Building the Kantorovich potential of five electrons on 9 sites of a triangular lattice

A finite lattice model has five electrons, at most one per site. Along two unit vectors at 60°, the sites are A (2,0), B (1,1), C (2,1), D (1,2), E (2,2), F (0,3), G (1,3), H (2,3), J (0,4):

   A
  B C
   D E
  F G H
   J

The Coulomb pair energy 60/r is rounded to w = 60, 35, 30, 23, 20, 17 at squared distances r² = 1, 3, 4, 7, 9, 12. The mean occupations are ρ = A 0.15, B 0.45, C 0.65, D 0.95, E 0.9, F 0.55, G 0.85, H 0.3, J 0.2. A plan is a mixture of configurations (lists of occupied sites) with these means, and V is the least mean repulsion of any plan. No quantum state with these occupations has less.

The pair energies are
   B  C  D  E  F  G  H  J
A 60 60 35 30 23 23 20 17
B    60 60 35 35 30 23 23
C       60 60 30 35 30 23
D          60 60 60 35 35
E             35 60 60 30
F                60 30 60
G                   60 60
H                      35

Given any potential u on the sites, call a configuration's repulsion minus its sum of u its net energy. If c is the lowest of the 126 net energies, averaging gives V ≥ c + Σ u_i ρ_i. Start from the potential of ρ less the one unit of charge nearest the site (its own first), rounded: u = A 117, B 160, C 186, D 224, E 205, F 172, G 205, H 153, J 135. The lowest is BCEFG, with c = 440 − 160 − 186 − 205 − 172 − 205 = −488, so V ≥ −488 + 949.5 = 461.5.

If every lowest configuration has at most k electrons in a set S, but ρ(S) > k, raising u on S by δ gains δ(ρ(S) − k), until a fuller configuration ties. Each step scans many sets for an S with a large gain. It lists the configurations that are lowest, then one that ties with them soonest and its present net energy. A site written twice counts double, and is raised by 2δ.
1. S = DEG has ρ = 2.7 but gets 2 from BCEFG. ADEFG has 3 there, at 446 − 117 − 224 − 205 − 172 − 205 = −477, so δ = 11. Now u = (117, 160, 186, 235, 216, 172, 216, 153, 135), c = −510, V ≥ 469.2.
2. S = CDH has ρ = 1.9 but gets 1 from ADEFG, BCEFG. CDEFH has 3 there, at 460 − 186 − 235 − 216 − 172 − 153 = −502, so δ = 8/2 = 4. Now u = (117, 160, 190, 239, 216, 172, 216, 157, 135), c = −514, V ≥ 472.8.
3. S = ABCDE has ρ = 3.1 but gets at most 3 from ADEFG, BCEFG, CDEFH, CDFGH. BCDEG has 4 there, at 520 − 160 − 190 − 239 − 216 − 216 = −501, so δ = 13. Now u = (130, 173, 203, 252, 229, 172, 216, 157, 135), c = −553, V ≥ 474.1.
4. S = GH has ρ = 1.15 but gets 1 from ADEFG, BCDEG, BCEFG, CDEFH. BCDGH has 2 there, at 453 − 173 − 203 − 252 − 216 − 157 = −548, so δ = 5. Now u = (130, 173, 203, 252, 229, 172, 221, 162, 135), c = −558, V ≥ 474.85.
5. S = EGHJ has ρ = 2.25 but gets 2 from ADEFG, BCDEG, BCDGH, BCEFG, CDEFH. ADEGJ has 3 there, at 410 − 130 − 252 − 229 − 221 − 135 = −557, so δ = 1. Now u = (130, 173, 203, 252, 230, 172, 222, 163, 136), c = −560, V ≥ 475.1.
6. S = EGH has ρ = 2.05 but gets 2 from ADEFG, ADEGJ, BCDEG, BCDGH, BCEFG, BDEGJ, CDEFH, CDEGJ. BDEGH has 3 there, at 483 − 173 − 252 − 230 − 222 − 163 = −557, so δ = 3. Now u = (130, 173, 203, 252, 233, 172, 225, 166, 136), c = −566, V ≥ 475.25.
7. S = BCDDEFFGGHJ has ρ = 7.2 but gets at most 7 from ADEFG, ADEGJ, BCDEG, BCDGH, BCEFG, BDEGH, BDEGJ, CDEFH, CDEGJ. CDEFG has 8 there, at 520 − 203 − 252 − 233 − 172 − 225 = −565, so δ = 1. Now u = (130, 174, 204, 254, 234, 174, 227, 167, 137), c = −573, V ≥ 475.45.

The lowest configurations can now be mixed into ρ, and such a plan attains the bound:
probability | configuration | repulsion | sum of u
0.2 | CDEFG | 60 + 60 + 30 + 35 + 60 + 60 + 60 + 35 + 60 + 60 = 520 | 1093
0.15 | ADEFG | 35 + 30 + 23 + 23 + 60 + 60 + 60 + 35 + 60 + 60 = 446 | 1019
0.15 | BDEGJ | 60 + 35 + 30 + 23 + 60 + 60 + 35 + 60 + 30 + 60 = 453 | 1026
0.15 | CDEFH | 60 + 60 + 30 + 30 + 60 + 60 + 35 + 35 + 60 + 30 = 460 | 1033
0.1 | BCDEG | 60 + 60 + 35 + 30 + 60 + 60 + 35 + 60 + 60 + 60 = 520 | 1093
0.1 | BCDGH | 60 + 60 + 30 + 23 + 60 + 35 + 30 + 60 + 35 + 60 = 453 | 1026
0.05 | BCEFG | 60 + 35 + 35 + 30 + 60 + 30 + 35 + 35 + 60 + 60 = 440 | 1013
0.05 | BDEGH | 60 + 35 + 30 + 23 + 60 + 60 + 35 + 60 + 60 + 60 = 483 | 1056
0.05 | CDEGJ | 60 + 60 + 35 + 23 + 60 + 60 + 35 + 60 + 30 + 60 = 483 | 1056
Hence V = 0.2·520 + 0.15·446 + 0.15·453 + 0.15·460 + 0.1·520 + 0.1·453 + 0.05·440 + 0.05·483 + 0.05·483 = 475.45, which is 43.22 below the mean field, Σ_{i<j} w_ij ρ_i ρ_j ≈ 518.67. Relative to that 43.22, the gap was 32% initially, 6.1% after step 2, 1.4% after step 4 and 0.46% after step 6.

An error in the potential leaves the bound valid, at this price:
change | a lowest configuration | change in c | change in Σ u_i ρ_i | loss
u_D + 5 | ADEFG | −5 | 4.75 | 0.25
u_D − 5 | BCEFG | 0 | −4.75 | 4.75
u_G + 5 | ADEFG | −5 | 4.25 | 0.75
u_G − 5 | CDEFH | 0 | −4.25 | 4.25
u_F + 5 | ADEFG | −5 | 2.75 | 2.25
u_F − 5 | BCDEG | 0 | −2.75 | 2.75
u_H + 5 | BCDGH | −5 | 1.5 | 3.5
u_H − 5 | ADEFG | 0 | −1.5 | 1.5